Certifying the spin gap of m-divinylbenzene in the Pariser–Parr–Pople model

The molecule is C₁₀H₁₀, with the SMILES C=Cc1cccc(C=C)c1. Its 10 carbons, numbered in that order, have one π orbital each, and the 10 bonds are 1–2–…–9, 3–10 and 7–10. The Hamiltonian is H = −Σ tᵢⱼhᵢⱼ + U Σ nᵢ↑nᵢ↓ + Σ Vᵢⱼ(nᵢ − 1)(nⱼ − 1), where hᵢⱼ = Σσ (c†ᵢσ cⱼσ + h.c.) hops along a bond. The hopping tᵢⱼ is 2.6 eV on 1–2 and 8–9, 2.2 eV on 2–3 and 7–8, and 2.4 eV on the other bonds, with U = 11.26 eV. The geometry is idealized as flat, with bonds of 1.4 Å, regular rings, radial bonds from the rings and 120° angles in the chains; 1–2–3–10 and 10–7–8–9 are trans. The last sum has each pair of atoms once. At r Å apart, Vᵢⱼ is Ohno's form U/√(1 + (Ur/14.4)²) rounded to 0.01 eV, which at the shortest distances gives 7.59 eV at 1.40 Å, 5.25 eV at 2.425 Å and 4.68 eV at 2.80 Å.

For 10 π electrons in this finite lattice model, E(S) is the lowest energy with total spin S. Which spin lies lowest, and by how much?

Bounds are rounded outwards (lower ones down, upper ones up). Gaps and percentages come from the rounded numbers.

The Hückel levels are ±5.269, ±3.836, ±3.013, ±1.887 and ±1.627 eV, so 10 free electrons close a shell below a gap of 3.254 eV. Atom by atom, the frontier orbitals are (0.41, 0.25, −0.29, −0.43, 0, 0.43, 0.29, −0.25, −0.41, 0) at −1.627 eV and (0.41, −0.25, −0.29, 0.43, 0, −0.43, 0.29, 0.25, −0.41, 0) at 1.627 eV. Atoms 1, 3, 5, 7 and 9 form one sublattice, against five in the other, so Ovchinnikov's rule suggests S = 0. The table has the first four of the six possible spins.

S | multiplets | free electrons | E(S) ≤ (Lanczos vector)
0 | 19,404 | −31.26 | −22.690
1 | 29,700 | −28.01 | −19.920
2 | 12,375 | −24.24 | −16.886
3 | 1,925 | −18.21 | −12.564

The trial states suggest Δ = E(1) − E(0) ≈ 2.770 eV, but a positive lower bound on Δ needs a lower bound on E(1) above −22.690 eV. We minimize ⟨H⟩ over moments for which ⟨A†B⟩ is a positive semidefinite matrix, and verify the dual solution in interval arithmetic. The sector enters as ⟨A†Z⟩ = 0 for Z = Σnᵢ − 10 and the total Sᶻ − S and S⁺, which annihilate a multiplet's top state. Moments are averaged over particle–hole conjugation and the symmetry (1↔9, 2↔8, 3↔7, 4↔6). Rung 0 draws A and B from 1, cᵢσ, nᵢ, nᵢ↑nᵢ↓, cᵢ↑cᵢ↓ and the spins Sᵢ, and each later rung adds a family, all together with adjoints, spin-rotated images and i ↔ j.

rung | added | moments | seconds | E(0) ≥ | E(1) ≥ | Δ ≥ | Δ ≤
0 | – | 119 and 208 | 0.1 | −31.263 | −28.009 | −5.319 | 11.343
1 | nᵢ↓cᵢ↑ on the 10 atoms | 152 and 279 | 0.2 | −26.360 | −24.190 | −1.500 | 6.440
2 | c†c and cc on all 45 pairs (the D, Q and G conditions) | 852 and 2169 | 19 | −22.904 | −20.235 | 2.455 | 2.984
3 | Sᶻᵢcⱼ↑ + S⁻ᵢcⱼ↓ on the 10 bonds | 937 and 2337 | 19 | −22.901 | −20.232 | 2.458 | 2.981
4 | nᵢcⱼ↑ on the 10 bonds | 1088 and 2649 | 24 | −22.888 | −20.213 | 2.477 | 2.968
5 | c†ⱼ↓cᵢ↑cᵢ↓ on the 10 bonds | 1305 and 3093 | 28 | −22.868 | −20.204 | 2.486 | 2.948
6 | Sᶻᵢcₖ↑ + S⁻ᵢcₖ↓ on the 12 pairs i, k two bonds apart | 1641 and 3832 | 40 | −22.852 | −20.189 | 2.501 | 2.932

Rung 2 is the first to prove Δ > 0, and the last bracket is 16% as wide as the expected gap. For the other spins, rung 2 without the condition on S⁺ gives E(S) ≥ −17.113 eV for all S ≥ 2. So the ground state is a singlet, as the sublattice count suggested, and these bounds put every other spin at least 2.501 eV higher. The differences of each rung's two lower bounds, 2.170, 2.669, 2.669, 2.675, 2.664 and 2.663 eV from rung 1 on, are only estimates. At rung 2, a rotation-invariant mixture with only ⟨S²⟩ ≥ 2 has 852 moments and gives E(1) ≥ −21.880 eV, a loss of 1.645 eV. Keeping Sᶻ = 1 but dropping the condition on S⁺ gives −20.240 eV, a loss of 0.005 eV.

Some uncertified moments at rung 6, beside the symmetry-averaged trial states', are:

moment | S = 0, optimum | S = 0, trial | S = 1, optimum | S = 1, trial
⟨Sᶻ₁⟩ | 0.000 | 0.000 | 0.180 | 0.180
⟨Sᶻ₂⟩ | 0.000 | 0.000 | 0.064 | 0.055
⟨Sᶻ₃⟩ | 0.000 | 0.000 | 0.056 | 0.063
⟨Sᶻ₄⟩ | 0.000 | 0.000 | 0.145 | 0.154
⟨Sᶻ₅⟩ | 0.000 | 0.000 | 0.003 | 0.000
⟨Sᶻ₁₀⟩ | 0.000 | 0.000 | 0.105 | 0.097
⟨h₁₂⟩ | 1.785 | 1.799 | 1.320 | 1.348
⟨h₂₃⟩ | 0.610 | 0.590 | 0.926 | 0.917
⟨h₃₄⟩ | 1.206 | 1.218 | 0.892 | 0.869
⟨h₃,₁₀⟩ | 1.224 | 1.234 | 1.058 | 1.073
⟨h₄₅⟩ | 1.276 | 1.286 | 1.212 | 1.222
electrons per orbital at −1.887 | 1.916 | 1.924 | 1.619 | 1.644
electrons per orbital at −1.627 | 1.910 | 1.919 | 1.378 | 1.374
electrons per orbital at 1.627 | 0.090 | 0.082 | 0.622 | 0.626
electrons per orbital at 1.887 | 0.084 | 0.076 | 0.381 | 0.356